Magnetization curves of an Ising model on the three-layer fcc(100) film, with J₁, J₁′, J₁″ and J₂′

The infinite three-layer fcc(100) film consists of the integer points (x, y, z) with x + y + z even and z = 0, 2 (type A) or 1 (type B), with metric R² = x² + y² + z². Each site has a spin σ = ±1, and H = Σ J σᵢσⱼ, counting each pair once, with couplings labelled by symmetry class.

class | R² | example | pairs per site
1 | 2 | (0,0,0) to (1,0,1), A–B | 8/3
1′ | 2 | (0,0,0) to (1,1,0), A–A | 4/3
1″ | 2 | (1,0,1) to (0,1,1), B–B | 2/3
2′ | 4 | (−1,0,1) to (1,0,1), B–B | 2/3

Bound the least energy per site E₀ at each magnetization M from 0 to 1, for (J₁, J₁′, J₁″, J₂′) = (20, −20, 12, 13), (3, 1, 2, 1) and (4, 3, 3, 1).

With spatial averages M = ⟨σ⟩ and C = ⟨σᵢσⱼ⟩, the energy per site is E = (8/3)J₁C₁ + (4/3)J₁′C₁′ + (2/3)J₁″C₁″ + (2/3)J₂′C₂′. An inequality that holds in every state of a small cluster can be averaged over all the cluster's symmetry images. That makes it a linear constraint on these moments in any configuration, periodic or not. Below, a, b, c, … are the values on a cluster's sites, in order, and brackets give the classes of their pairs. Coexisting domains of two structures attain the chord between their points (M, E). Kanamori's method proves a chord to be E₀ by writing E minus the chord as a sum of nonnegative terms. Overall M = (2M_A + M_B)/3.

For (20, −20, 12, 13), E = (160/3)C₁ − (80/3)C₁′ + 8C₁″ + (26/3)C₂′. A search of periodic cells suggests these structures, with moments (M_A, M_B, C₁, C₁′, C₁″, C₂′):
I: σ = −1 on type A and σ = +1 on type B; (−1, 1, −1, 1, 1, 1); M = −1/3, E = −190/3
II: σ = +1 on type A and σ = −1 on type B; (1, −1, −1, 1, 1, 1); M = 1/3, E = −190/3
III: σ = −1 only at (1,0,1), (1,2,1), (0,3,1), with periods (2,2,0), (2,−2,0) (12-site cell); (1, −1/2, −1/2, 1, 0, 0); M = 1/2, E = −160/3
IV: σ = −1 only where x − y ≡ 1 mod 4 (6-site cell); (1, 0, 0, 1, 0, −1); M = 2/3, E = −106/3
V: σ = −1 only at (1,0,1), with periods (2,2,0), (2,−2,0) (12-site cell); (1, 1/2, 1/2, 1, 0, 0); M = 5/6, E = 0
VI: σ = +1 everywhere; (1, 1, 1, 1, 1, 1); M = 1, E = 130/3

On the right triangle a (0,0,0), b (−1,0,1), c (1,0,1) [types ABB; ab, ac in class 1; bc in 2′], ⟨(a+b+c)²⟩ = 3 + 4C₁ + 2C₂′ ≥ 1, as the sum is odd, so L₁ = 1 + 2C₁ + C₂′ ≥ 0.
On the equilateral triangle a (0,0,0), b (1,0,1), c (0,1,1) [types ABB; ab, ac in 1; bc in 1″], (a+b+c)² ≥ 1 gives L₂ = 1 + 2C₁ + C₁″ ≥ 0.
Chord I–II is exact, as E + 190/3 = (26/3)L₁ + 8L₂ + 20(1 + C₁) + (80/3)(1 − C₁′) ≥ 0.
On (0,0,0), (1,0,1) [types AB; in class 1], L₃ = ⟨(1−a)(1−b)⟩ = 1 − M_A − M_B + C₁ ≥ 0.
Chord II–III is exact, as E − (60M − 250/3) = (26/3)L₁ + 8L₂ + 20L₃ + 20(1 − M_A) + (80/3)(1 − C₁′) ≥ 0.
On the square a (0,−1,1), b (−1,0,1), c (1,0,1), d (0,1,1) [types BBBB; ab, ac, bd, cd in 1″; ad, bc in 2′], ⟨(a+b+c+d+1)²⟩ = 5 + 8M_B + 8C₁″ + 4C₂′ ≥ 1, so L₄ = 1 + 2M_B + 2C₁″ + C₂′ ≥ 0.
Chord III–IV is exact, as E − (108M − 322/3) = (14/3)L₁ + 44L₃ + 4L₄ + 28(1 − M_A) + (80/3)(1 − C₁′) ≥ 0.
On (−1,0,1), (1,0,1) [types BB; in class 2′], L₅ = ⟨(1−a)(1−b)⟩ = 1 − 2M_B + C₂′ ≥ 0.
On the sites of L₄, ⟨(a+b+c+d−1)²⟩ = 5 − 8M_B + 8C₁″ + 4C₂′ ≥ 1, so L₆ = 1 − 2M_B + 2C₁″ + C₂′ ≥ 0.
Chord IV–V is exact, as E − (212M − 530/3) = (160/3)L₃ + (14/3)L₅ + 4L₆ + 88(1 − M_A) + (80/3)(1 − C₁′) ≥ 0.
On (1,0,1), (0,1,1) [types BB; in class 1″], L₇ = ⟨(1−a)(1−b)⟩ = 1 − 2M_B + C₁″ ≥ 0.
Chord V–VI is exact, as E − (260M − 650/3) = (160/3)L₃ + (26/3)L₅ + 8L₇ + 120(1 − M_A) + (80/3)(1 − C₁′) ≥ 0.

So in a field, with energy E − hM, M = 1/3 for 0 < h < 60, M = 1/2 for 60 < h < 108, M = 2/3 for 108 < h < 212, M = 5/6 for 212 < h < 260 and M = 1 for h > 260. A linear program at fixed M also bounds E₀, starting from the range that the one-site moments leave each term alone (Fréchet's inequalities). The table gives its bound at the M of II, III, IV and V as larger clusters are admitted, and the worst gap there, relative to the 1840/27 by which II beats a random arrangement with the same M, which has E = 130/27.

M | 1/3 | 1/2 | 2/3 | 5/6 | gap
each term alone (Fréchet) | −70 | −170/3 | −130/3 | 0 | 12%
plus L on ≤ 3 sites | −190/3 | −160/3 | −130/3 | 0 | 12%
plus L on ≤ 4 sites | −190/3 | −160/3 | −106/3 | 0 | 0

For (3, 1, 2, 1), E = 8C₁ + (4/3)C₁′ + (4/3)C₁″ + (2/3)C₂′. The candidates are:
I: M = −1/3, E = −14/3
II: M = 1/3, E = −14/3
III: M = 1/2, E = −8/3
VII: σ = −1 only where 2x + z ≡ 1 mod 4 (6-site cell); (1, 0, 0, 1, −1, 1); M = 2/3, E = 2/3
V: M = 5/6, E = 16/3
VI: M = 1, E = 34/3

On (0,0,0), (1,1,0), (1,0,1) [types AAB; ac, bc in 1; ab in 1′], (a+b+c)² ≥ 1 gives L₈ = 1 + 2C₁ + C₁′ ≥ 0.
Chord I–II is exact, as E + 14/3 = (2/3)L₁ + (4/3)L₂ + (4/3)L₈ + (4/3)(1 + C₁) ≥ 0.
On (0,0,0), (1,1,0) [types AA; in class 1′], L₉ = ⟨(1−a)(1−b)⟩ = 1 − 2M_A + C₁′ ≥ 0.
Chord II–III is exact, as E − (12M − 26/3) = (2/3)L₁ + (4/3)L₂ + 4L₃ + (4/3)L₉ + (4/3)(1 − M_A) ≥ 0.
Chord III–VII is exact, as E − (20M − 38/3) = 8L₃ + (2/3)L₄ + (4/3)L₉ + (8/3)(1 − M_A) ≥ 0.
Chord VII–V is exact, as E − (28M − 18) = 8L₃ + (2/3)L₆ + (4/3)L₉ + 8(1 − M_A) ≥ 0.
Chord V–VI is exact, as E − (36M − 74/3) = 8L₃ + (2/3)L₅ + (4/3)L₇ + (4/3)L₉ + (40/3)(1 − M_A) ≥ 0.
So M = 1/3 for 0 < h < 12, M = 1/2 for 12 < h < 20, M = 2/3 for 20 < h < 28, M = 5/6 for 28 < h < 36 and M = 1 for h > 36. At M = 1/3 the linear program's bound, with Fréchet's inequalities always kept, drops from −14/3 to −46/9 without L₂. No other single L matters there.

For (4, 3, 3, 1), E = (32/3)C₁ + 4C₁′ + 2C₁″ + (2/3)C₂′. The candidates are:
VIII: σ = −1 only where 2x + z ≡ 0, 3 mod 4 (6-site cell); (0, 0, 0, −1, −1, 1); M = 0, E = −16/3
IX: σ = −1 only where 3x + y ≡ 0, 1, 5 mod 6 (9-site cell); (1/3, −1/3, −1/3, −1/3, −1/3, 1/3); M = 1/9, E = −16/3
II: M = 1/3, E = −4
III: M = 1/2, E = −4/3
VII: M = 2/3, E = 8/3
V: M = 5/6, E = 28/3
VI: M = 1, E = 52/3

On a (0,0,0), b (0,−1,1), c (−1,0,1), d (1,0,1), e (0,1,1) [types ABBBB; ab, ac, ad, ae in 1; bc, bd, ce, de in 1″; be, cd in 2′], ⟨(a+b+c+d+e)²⟩ = 5 + 8C₁ + 8C₁″ + 4C₂′ ≥ 1, so L₁₀ = 1 + 2C₁ + 2C₁″ + C₂′ ≥ 0.
Chord VIII–IX is exact, as E + 16/3 = (2/3)L₂ + 4L₈ + (2/3)L₁₀ ≥ 0.
On the regular tetrahedron a (0,0,0), b (1,1,0), c (1,0,1), d (0,1,1) [types AABB; ac, ad, bc, bd in 1; ab in 1′; cd in 1″], ⟨(a+b+c+d−1)²⟩ = 5 − 4M_A − 4M_B + 8C₁ + 2C₁′ + 2C₁″ ≥ 1, so L₁₁ = 2 − 2M_A − 2M_B + 4C₁ + C₁′ + C₁″ ≥ 0.
On the octahedron a (0,0,0), b (2,0,0), c (1,1,0), d (1,0,1), e (0,1,1), f (2,1,1) [types AAABBB], add these lines, whose means follow the arrows:
  −(a + b + c) → −3M_A
  −d → −M_B
  ad + ae + bd + bf + cd + ce + cf → 7C₁
  ac + bc → 2C₁′
  de + df → 2C₁″
  ef → C₂′
Over 2⁶ states the least sum is −4, so L₁₂ = 4 − 3M_A − M_B + 7C₁ + 2C₁′ + 2C₁″ + C₂′ ≥ 0.
Chord IX–II is exact, as E − (6M − 6) = (5/3)L₈ + (1/3)L₉ + (2/3)L₁₁ + (2/3)L₁₂ ≥ 0.
Chord II–III is exact, as E − (16M − 28/3) = (2/3)L₁ + (4/3)L₃ + 2L₉ + 2L₁₁ + (4/3)(1 − M_A) ≥ 0.
Chord III–VII is exact, as E − (24M − 40/3) = 8L₃ + (2/3)L₄ + (10/3)L₉ + (2/3)L₁₁ ≥ 0.
Chord VII–V is exact, as E − (40M − 24) = (32/3)L₃ + (2/3)L₆ + (2/3)L₇ + 4L₉ + 8(1 − M_A) ≥ 0.
Chord V–VI is exact, as E − (48M − 92/3) = (32/3)L₃ + (2/3)L₅ + 2L₇ + 4L₉ + (40/3)(1 − M_A) ≥ 0.
So M = 1/9 for 0 < h < 6, M = 1/3 for 6 < h < 16, M = 1/2 for 16 < h < 24, M = 2/3 for 24 < h < 40, M = 5/6 for 40 < h < 48 and M = 1 for h > 48. At M = 1/3 the linear program's bound drops from −4 to −44/9 without L₁₁. No other single L matters there.

The searches whose results were kept took 0.1 s, with candidate clusters and inequalities already listed.